Cutting a 12-site piece of the triangular lattice into fragments: lower bounds in the Hubbard model

The sites, with one orbital each, lie on a triangular grid:

   1   2   3
 4       5   6   7
   8   9      10  11
    12

The 17 nearest-neighbour bonds are 1–2–3, 5–6–7, 8–9, 10–11, 1–4, 2–5, 3–5, 3–6, 4–8, 5–9, 6–10, 7–10, 7–11, 8–12 and 9–12. The Hamiltonian is H = −t Σ hᵢⱼ + U Σ nᵢ↑nᵢ↓, where hᵢⱼ = Σσ (c†ᵢσ cⱼσ + h.c.) hops along a bond. Here t = 1 and U = 4, so energies are in units of t.

We bound E₀, the lowest energy of this finite lattice model with 11 electrons, using interacting pieces of at most five sites.

Bounds are rounded outwards (lower ones down, upper ones up, after a tiny safety margin that can shift even round values), unless marked “about”. Gaps and percentages come from the printed numbers.

From above, the best determinant found gives −8.111 and a Lanczos vector of spin 1/2 over 731,808 determinants gives E₀ ≤ −9.666, with a hopping energy of −14.1. For a lower bound, put xᵢ = nᵢ − 1 and qᵢ = xᵢ²/2. Since Σxᵢ = −1, the on-site terms equal 4Σqᵢ − 2, and any multiple μ(Σxᵢ + 1) can be subtracted. If H is cut into pieces, E₀ is at least the sum of their lowest eigenvalues, each taken over all electron numbers N and spins S (Anderson's bound).

Start with the bonds. Each term is shared equally among those of the 17 pieces that contain it. Here μ = −3, which leaves a constant of 1. Like pieces share a row.

piece | how many | N, S | energy ≥
−h₁₂ + 2q₁ + (4/3)q₂ + (3/2)x₁ + x₂ | 6 | 1, 1/2 | −1.421
−h₁₄ + 2(q₁ + q₄) + (3/2)(x₁ + x₄) | 1 | 1, 1/2 | −1.501
−h₂₃ + (4/3)(q₂ + q₃) + x₂ + x₃ | 3 | 2, 0 | −1.442
−h₂₅ + (4/3)q₂ + q₅ + x₂ + (3/4)x₅ | 6 | 2, 0 | −1.509
−h₅₆ + q₅ + q₆ + (3/4)(x₅ + x₆) | 1 | 2, 0 | −1.562

So E₀ ≥ 1 − 6×1.421 − 1.501 − 3×1.442 − 6×1.509 − 1.562 = −23.969. The pieces' ground states disagree: ⟨q₂⟩ is 0.171 in {2, 3} but 0.229 in {1, 2} (the symmetry-averaged trial state has 0.116). Moving a little of a term to the piece where it contributes the higher energy raises the sum.

The next table tunes the shares, then adds a free-electron piece that spans the whole graph (its minimum is −Σ|one-electron levels|), and then lets overlapping pieces trade terms Sᵢ·Sⱼ, xᵢxⱼ and longer hops that cancel in the sum. Each entry has its own tuned μ. A piece that lies inside a larger one is dropped.

pieces | how many | sites in each | equal | tuned | free piece | trades | gap/hopping energy | seconds
bonds | 17 | 2 | −23.65 | −23.50 | −15.21 | −15.21 | 39% | 1.5
stars (a site and its neighbours) | 8 | 3–5 | −12.56 | −11.03 | −11.03 | −10.98 | 9.3% | 2.9
connected triples | 24 | 3 | −17.09 | −13.89 | −12.83 | −12.62 | 21% | 4.9
connected sets of four | 37 | 4 | −16.66 | −11.21 | −11.21 | −10.99 | 9.4% | 22

For the stars, the three steps remove 53%, 0% and 2% of the equal shares' gap. Without the free piece, the tuned bonds do worse than simply dropping U, which gives about −17.03.

Here is a whole certificate on the stars, with the shares from the column “tuned” rounded. Here μ = −0.15, which leaves a constant of −1.85. A piece's slack is its mean in the trial state less its bound.

piece | copies | N, S | energy ≥ | slack
−0.4h₁₂ − 0.25(h₂₃ + h₂₅) − 0.05h₃₅ + 0.4q₁ + 2.4q₂ + 0.1q₃ + 0.05x₁ + 0.2x₂ − 0.05x₅ | 1 | 4, 0 | −0.596 | 0.128
−0.6h₁₂ − 0.55h₁₄ + 3.45q₁ + 0.55q₂ + 0.2q₄ + 0.1x₁ + 0.15x₂ + 0.05x₄ | 1 | 3, 1/2 | −0.880 | 0.179
−0.45(h₁₄ + h₄₈) + 0.15(q₁ + q₈) + 3q₄ − 0.15x₄ + 0.05x₈ | 1 | 3, 1/2 | −0.689 | 0.145
−0.75(h₂₃ + h₂₅) − 0.95h₃₅ − 0.8h₃₆ − 0.85h₅₆ − 0.55h₅₉ + 1.05q₂ + 3.8q₃ + 3.7q₅ + 1.2q₆ + q₉ − 0.2x₂ + 0.1x₃ + 0.25x₉ | 1 | 5, 1/2 | −2.338 | 0.410
−0.2(h₃₆ + h₆₇ + h₆,₁₀) − 0.15h₅₆ + 0.1(q₃ + q₇ + q₁₀) + 1.45q₆ + 0.05x₃ + 0.3x₆ | 1 | 4, 1 | −0.471 | 0.143
−0.55(h₄₈ + h₈₉) − 0.7h₈,₁₂ − 0.35h₉,₁₂ + 0.8q₄ + 3.5q₈ + 0.4q₉ + 2.05q₁₂ + 0.25x₄ + 0.2x₈ − 0.15x₉ + 0.1x₁₂ | 1 | 4, 0 | −1.153 | 0.147
−0.45(h₅₉ + h₈₉) − 0.3h₈,₁₂ − 0.65h₉,₁₂ + 0.3q₅ + 0.35q₈ + 2.6q₉ + 1.95q₁₂ + 0.2x₅ − 0.1x₈ + 0.05(x₉ + x₁₂) | 1 | 4, 0 | −1.072 | 0.146
−0.8(h₆₇ + h₆,₁₀) − (h₇,₁₀ + h₇,₁₁ + h₁₀,₁₁) + 1.35q₆ + 3.9(q₇ + q₁₀) + 4q₁₁ − 0.15x₆ + 0.15(x₇ + x₁₀ + x₁₁) | 1 | 4, 0 | −2.065 | 0.151

So E₀ ≥ −1.85 − 0.596 − 0.880 − 0.689 − 2.338 − 0.471 − 1.153 − 1.072 − 2.065 = −11.114. The slacks add up to 1.449, which is this certificate's gap up to rounding, and 28% of that lies in the piece on {2, 3, 5, 6, 9}. The best entry in the table of all the cuts gives −10.98 ≤ E₀ ≤ −9.666.